Choosing moments to bound the energy of a five-site piece of the triangular lattice in the Hubbard model

The sites, with one orbital each, lie on a triangular grid:

   1
 2   3   4
   5

The six nearest-neighbour bonds are 1–2–3–4, 1–3, 2–5 and 3–5. The Hamiltonian is H = −t Σ hᵢⱼ + U Σ nᵢ↑nᵢ↓, where hᵢⱼ = Σσ (c†ᵢσ cⱼσ + h.c.) hops along a bond. Here t = 1 and U = 4, so energies are in units of t.

E₀ is the lowest energy of this finite lattice model with five electrons. Which of 10 families of constraints raise a lower bound on it most cheaply?

Bounds are rounded outwards (lower ones down, upper ones up), and in the table of candidates, shares between 1.5% and 2% are rounded down. Unless stated otherwise, gaps and percentages come from the printed numbers.

The one-electron levels are −2.686, −0.335, 0, 1.271 and 1.749, so five free electrons leave an open shell, with one in the orbital at 0, at a total of −6.04. With the interaction, the best determinant found gives E₀ ≤ −2.290910, and a numerical eigenvector of spin 1/2 over 100 determinants gives E₀ ≤ −2.753727. Their difference, 0.462817, serves as the correlation energy.

A ground state chosen with total Sᶻ = ½ makes the matrix ⟨A†B⟩ positive semidefinite for A, B in any list of operators, and has ⟨A†(Σnᵢ − 5)⟩ = ⟨A†(Sᶻ − ½)⟩ = 0, so the least ⟨H⟩ under these conditions is a lower bound. The first list has 1, cᵢσ, nᵢ, nᵢ↑nᵢ↓, cᵢ↑cᵢ↓, the spins Sᵢ and their adjoints. Operators that lead to an impossible sector are set to annihilate the state. Averaging over the symmetry (1↔5) leaves 100 unknown moments, and the bound is −5.792194. No state has the optimal moments found. They make site 3 empty, single and double with probabilities p₀ = 0.000, p₁ = 1.000 and p₂ = 0.000, for which Cauchy–Schwarz limits √(⟨h₁₃⟩² + ⟨h₂₃⟩² + ⟨h₃₄⟩² + ⟨h₃₅⟩²) to √(8p₁)(√p₀ + √p₂) = 0.00, yet they have √(0.684² + 0.561² + 1.543² + 0.684²) = 1.91.

At site 2 the equations of motion are
  [c₂↑, H] = −c₁↑ − c₃↑ − c₅↑ + 4n₂↓c₂↑,
  [n₂↓c₂↑, H] = 4n₂↓c₂↑ − (n₂↓c₁↑ − S⁻₂c₁↓ + c†₁↓c₂↑c₂↓) − (n₂↓c₃↑ − S⁻₂c₃↓ + c†₃↓c₂↑c₂↓) − (n₂↓c₅↑ − S⁻₂c₅↓ + c†₅↓c₂↑c₂↓).
They suggest some of these 10 candidates, each taken together with adjoints, spin-rotated images and i ↔ j:
- Hubbard operators: nᵢ↓cᵢ↑ on the 5 sites
- spin-flip hops: c†ᵢ↑cⱼ↓ on the 6 bonds
- triplet pairs: cᵢ↑cⱼ↑ on the 6 bonds
- spin-dressed electrons: Sᶻᵢcⱼ↑ + S⁻ᵢcⱼ↓ on the 6 bonds
- charge-dressed electrons: nᵢcⱼ↑ on the 6 bonds
- exchange operators: Sᵢ·Sⱼ on the 6 bonds
- assisted hops: Σσ (nᵢ,−σ − ½)c†ᵢσ cⱼσ on the 6 bonds
- distant spin dressings: Sᶻᵢcₖ↑ + S⁻ᵢcₖ↓ on the 4 pairs i, k two bonds apart
- three-site operators: the spin-½ parts of c†cc, one factor per site, on the 7 connected triples
- three-site density matrices: ρ ⪰ 0 on the 7 connected triples

Each round tries every candidate left. The table gives the share of the remaining gap that it closes, and in brackets the moments that it adds. Of those that close at least 2% and a third of the round's largest share, the best per added moment is kept. A row ends when its family is kept. We stop after six rounds. Figures for sets whose bounds aren't printed use unrounded values.

candidate | round 1 | round 2 | round 3 | round 4 | round 5 | round 6
Hubbard operators | 81% (40)
spin-flip hops | 12% (107) | 0% (91) | 12% (67) | 1% (58) | 0% (38) | 1.7% (13)
triplet pairs | 0.3% (45) | 0% (37) | 0.3% (37) | 0% (37) | 0% (23) | 0% (7)
spin-dressed electrons | <0.1% (133) | 76% (143)
charge-dressed electrons | 66% (120) | 23% (124) | 33% (159) | 31% (184)
exchange operators | 0% (36) | 0% (36) | 2% (30) | 3% (16) | 3% (16) | 13% (3)
assisted hops | 61% (161) | 11% (134) | 2% (122) | 1.5% (108) | 0.2% (77) | 5% (20)
distant spin dressings | 0% (68) | 25% (75) | 62% (139)
three-site operators | 0% (546) | 16% (656) | 73% (722) | 71% (774) | 91% (620) | 91% (522)
three-site density matrices | 87% (727) | 82% (687) | 84% (568) | 71% (526) | 78% (434)

round | added | moments | largest block | seconds for the kept set | E₀ ≥ | gap/correlation energy
1 | Hubbard operators | 140 | 11 | 0.04 | −3.333234 | 125%
2 | spin-dressed electrons | 283 | 16 | 0.1 | −2.892277 | 30%
3 | distant spin dressings | 422 | 21 | 0.2 | −2.805930 | 11%
4 | charge-dressed electrons | 606 | 28 | 0.4 | −2.789509 | 7.7%
5 | three-site density matrices | 1040 | 28 | 1.3 | −2.761604 | 1.7%
6 | three-site operators | 1562 | 52 | 6.7 | −2.754471 | 0.16%

The spin-dressed electrons work together with the Hubbard operators: they raise the bound by under 0.001 in round 1, but by 0.440957 in round 2. Once the three-site density matrices are in, the gain from three-site operators falls from 0.033 to 0.007133. Leaving one family out of the final set multiplies its gap by 5.5 (Hubbard operators), 14 (spin-dressed electrons), 2.2 (distant spin dressings), 5.3 (charge-dressed electrons), 4.3 (three-site density matrices) and 11 (three-site operators).

Here are some uncertified moments of the optima found, beside the symmetry-averaged trial state's. Spin correlations are left out where the energy needn't fix them yet.

moment | round 1 | round 2 | round 6 | trial state
⟨n₁⟩ | 1.008 | 0.985 | 0.965 | 0.965
⟨n₂⟩ | 0.993 | 0.980 | 0.975 | 0.975
⟨n₃⟩ | 0.977 | 1.004 | 1.030 | 1.030
⟨n₄⟩ | 1.014 | 1.047 | 1.066 | 1.066
⟨n₁↑n₁↓⟩ | 0.064 | 0.067 | 0.059 | 0.059
⟨n₂↑n₂↓⟩ | 0.088 | 0.094 | 0.095 | 0.095
⟨n₃↑n₃↓⟩ | 0.107 | 0.126 | 0.132 | 0.133
⟨n₄↑n₄↓⟩ | 0.056 | 0.099 | 0.118 | 0.119
⟨h₁₂⟩ | 0.851 | 0.891 | 0.957 | 0.959
⟨h₁₃⟩ | 0.720 | 0.647 | 0.531 | 0.530
⟨h₂₃⟩ | 0.687 | 0.452 | 0.313 | 0.312
⟨h₃₄⟩ | 1.020 | 1.180 | 1.317 | 1.319
⟨S₁·S₂⟩ | – | −0.333 | −0.352 | −0.353
⟨S₁·S₃⟩ | – | −0.194 | −0.111 | −0.111
⟨S₂·S₃⟩ | – | 0.020 | 0.054 | 0.054
⟨S₃·S₄⟩ | – | −0.423 | −0.508 | −0.509

The mean occupations per one-electron orbital, each rounded on its own, are:

level | round 1 | round 2 | round 6 | trial state
−2.686 | 1.949 | 1.857 | 1.841 | 1.841
−0.335 | 1.328 | 1.469 | 1.567 | 1.568
0.000 | 1.145 | 1.139 | 1.001 | 1.000
1.271 | 0.382 | 0.352 | 0.360 | 0.360
1.749 | 0.197 | 0.185 | 0.231 | 0.231

With the multipliers checked in interval arithmetic, the families kept give −2.754471 ≤ E₀ ≤ −2.753727. For other values of U, here is the bracket with the first list and Hubbard operators, and the share of it that one more family closes.

U | −8 | −2 | 1 | 2 | 8 | 16
E₀ ≤ | −19.344 | −8.795 | −4.921 | −4.004 | −1.608 | −0.854
E₀ ≥ | −20.073 | −8.973 | −4.997 | −4.285 | −2.243 | −1.292
spin-flip hops | 11% | 22% | 1% | 0% | 0% | 0%
triplet pairs | 0% | 0% | 0% | 0% | 0% | 0%
spin-dressed electrons | 29% | 40% | 75% | 77% | 84% | 90%
charge-dressed electrons | 45% | 55% | 46% | 31% | 20% | 14%
exchange operators | 0% | 0% | 0% | 0% | 0% | 0%
assisted hops | 21% | 0.3% | 0% | 0.1% | 31% | 46%
distant spin dressings | 10% | 34% | 57% | 46% | 12% | 5%
three-site operators | 21% | 53% | 51% | 30% | 9% | 5%
three-site density matrices | 84% | 88% | 81% | 81% | 86% | 88%